Order of two Bloch levels at k = (0, 1, 1/2) in a rhombohedral lattice with space group R3̄m

A particle in the infinite continuum has H = −∇² + V, with

V = 0.8 C₁
C₁ = cos(x + z) + cos(y − z) + cos(x − y − z)

The coordinates are the phases bᵢ·r of the conventional cell's reciprocal basis, so ∇² = ∂x² + ∂x∂y + ∂y² + 0.75∂z², with energies in units of ħ²b₁²/2m. Reciprocal vectors G = (h, j, l) have integer entries with j + l − h divisible by 3, and |G|² = h² + hj + j² + 0.75l².

At Bloch vector k = (0, 1, 1/2), sector A is even under (x, y, z) → (x − y, −y, −z), and odd under (−x + y, y, z). Sector B is even under (−x, −y, −z), and odd under (−y, −x, z). Bound their lowest levels, E_A and E_B, and Δ = E_B − E_A.

Bounds are rounded outwards (lower ones down, upper ones up). Percentages, and bounds on Δ for this V, come from the printed numbers.

Term by term, V ≥ v = −(0.8×3) = −2.4.

Sector A has symmetrized waves of kinetic energy 1.1875, 4.1875, 4.6875, …, of which eight are needed.

function | kinetic energy t | mean square
f₁ = sin(x − z/2) + sin(x − y + z/2) | 1.1875 | 1
f₂ = sin(2x + z/2) + sin(2x − 2y − z/2) | 4.1875 | 1
f₃ = sin(2x − y) cos(3z/2) | 4.6875 | 1/4
f₄ = sin(x − 2y − 3z/2) + sin(x + y + 3z/2) | 4.6875 | 1
f₅ = sin(x − 2y + 3z/2) + sin(x + y − 3z/2) | 4.6875 | 1
f₆ = sin(3x − 2y + z/2) + sin(3x − y − z/2) | 7.1875 | 1
f₇ = sin(2x − 3y + z/2) + sin(2x + y − z/2) | 7.1875 | 1
f₈ = sin(3x + 3z/2) + sin(3x − 3y − 3z/2) | 10.6875 | 1

C₁f₁ = (1/2) f₁ + (1/2) f₂ + f₃ + (1/2) f₅
Vf₁ = 0.4 f₁ + 0.4 f₂ + 0.8 f₃ + 0.4 f₅
C₁f₂ = (1/2) f₁ + f₃ + (1/2) f₄ + (1/2) f₆ + (1/2) f₇ + (1/2) f₈
Vf₂ = 0.4 f₁ + 0.8 f₃ + 0.4 f₄ + 0.4 f₆ + 0.4 f₇ + 0.4 f₈

So f₁ has energy θ = 1.1875 + 0.4 = 1.5875, and squared couplings (after normalization) w₂ = 0.4² = 0.16, w₃ = 0.8²/4 = 0.16 and w₅ = 0.4² = 0.16. Orthogonal to f₁ and f₂, H ≥ t + v ≥ 4.6875 − 2.4 = 2.2875. So E = 1.253 is a lower bound if the Schur complement of H − E on f₁ and f₂ is nonnegative. Each other function lowers that by at most the product of its couplings over t + v − E, which leaves [[a, b], [b, c]], with
a = 0.3345 − 0.32/1.0345 ≥ 0.0251
c = 2.9345 − 0.32/1.0345 − 0.32/3.5345 − 0.16/7.0345 ≥ 2.5118
|b| = |0.4 − 0.16/1.0345| ≤ 0.2454
As a > 0 and ac ≥ b², E_A ≥ 1.253. From above, f₁ + u f₂ has energy (1.5875 + 0.8 u + 4.1875 u²)/(1 + u²), and u = −0.15 gives E_A ≤ 1.528.

Sector B starts at t = 1.1875, 4.1875, 4.6875, …, of which eight are needed.

function | t | mean square
g₁ = cos(x − z/2) − cos(y + z/2) | 1.1875 | 1
g₂ = cos(2x + z/2) − cos(2y − z/2) | 4.1875 | 1
g₃ = cos(2x − y + 3z/2) − cos(x − 2y + 3z/2) | 4.6875 | 1
g₄ = cos(2x − y − 3z/2) − cos(x − 2y − 3z/2) | 4.6875 | 1
g₅ = sin(x + y) sin(3z/2) | 4.6875 | 1/4
g₆ = cos(3x − y − z/2) − cos(x − 3y − z/2) | 7.1875 | 1
g₇ = cos(2x + y − z/2) − cos(x + 2y + z/2) | 7.1875 | 1
g₈ = cos(3x + 3z/2) − cos(3y − 3z/2) | 10.6875 | 1

C₁g₁ = −(1/2) g₁ + (1/2) g₂ + (1/2) g₄ + g₅
Vg₁ = −0.4 g₁ + 0.4 g₂ + 0.4 g₄ + 0.8 g₅
C₁g₂ = (1/2) g₁ + (1/2) g₃ − g₅ + (1/2) g₆ + (1/2) g₇ + (1/2) g₈
Vg₂ = 0.4 g₁ + 0.4 g₃ − 0.8 g₅ + 0.4 g₆ + 0.4 g₇ + 0.4 g₈

Here θ = 1.1875 − 0.4 = 0.7875, and w₂ = 0.4² = 0.16, w₄ = 0.4² = 0.16 and w₅ = 0.8²/4 = 0.16. Keeping g₁ and g₂, with E = 0.533 below 4.6875 − 2.4:
a = 0.2545 − 0.32/1.7545 ≥ 0.0721
c = 3.6545 − 0.32/1.7545 − 0.32/4.2545 − 0.16/7.7545 ≥ 3.3762
|b| = |0.4 + 0.16/1.7545| ≤ 0.4912
As a > 0 and ac ≥ b², E_B ≥ 0.533. From above, g₁ + u g₂ has energy (0.7875 + 0.8 u + 4.1875 u²)/(1 + u²), and u = −0.12 gives E_B ≤ 0.742.

So far −0.995 ≤ Δ ≤ −0.511, which already puts B lower. Now let P project on a sector's n functions of least kinetic energy, listed above or not. Ritz's upper bound ignores the rest. Schur's lower bound keeps the couplings to them, but lowers V to −2.4 among them. Aronszajn's lowers W = V + 2.4 ≥ 0 to WP(PWP)⁻¹PW, and also bounds the second level, which Temple's inequality needs.

sector | n | Ritz (upper) | Schur | Aronszajn | Temple | (upper − best lower)/splitting | time
A | 1 | 1.59 | 1.09 | 1.14 | 0.15 | 57% | 4 ms
A | 5 | 1.4425 | 1.4329 | 1.4337 | 1.4219 | 1.1% | 4 ms
A | 11 | 1.4377 | 1.4365 | 1.4366 | 1.4341 | 0.14% | 5 ms
A | 27 | 1.4368455 | 1.4368444 | 1.4368444 | 1.4368377 | 0.00014% | 5 ms
B | 1 | 0.79 | 0.48 | 0.52 | 0.35 | 34% | 4 ms
B | 5 | 0.6523 | 0.6450 | 0.6457 | 0.6396 | 0.84% | 4 ms
B | 11 | 0.64816 | 0.64732 | 0.64734 | 0.64592 | 0.10% | 4 ms
B | 27 | 0.64748331 | 0.64748251 | 0.64748252 | 0.64747874 | 0.00010% | 6 ms

Hence −0.78936298 ≤ Δ ≤ −0.78936109, and B is lower. Among all the levels at this k (uncertified), E_A is shared by bands 5 and 6 and E_B is shared by bands 2 and 3.

First-order perturbation theory gives Δ = −0.8. Second order gives 1.5875 − 0.16/3 − 0.32/3.5 ≈ 1.44274 for A, which is provably too high, by about 0.75% of |Δ|. For B it gives 0.7875 − 0.16/3 − 0.32/3.5 ≈ 0.64274, which is provably too low, by about 0.60% of |Δ|.

With λV in place of V, second order predicts Δ ≈ −0.8 λ.

λ | predicted | certified Δ
−1 | 0.800 | [0.789, 0.790]
0.25 | −0.200 | [−0.200, −0.199]
0.5 | −0.400 | [−0.399, −0.398]
1 | −0.800 | [−0.790, −0.789]
2 | −1.60 | [−1.52, −1.51]
4 | −3.20 | [−2.61, −2.60]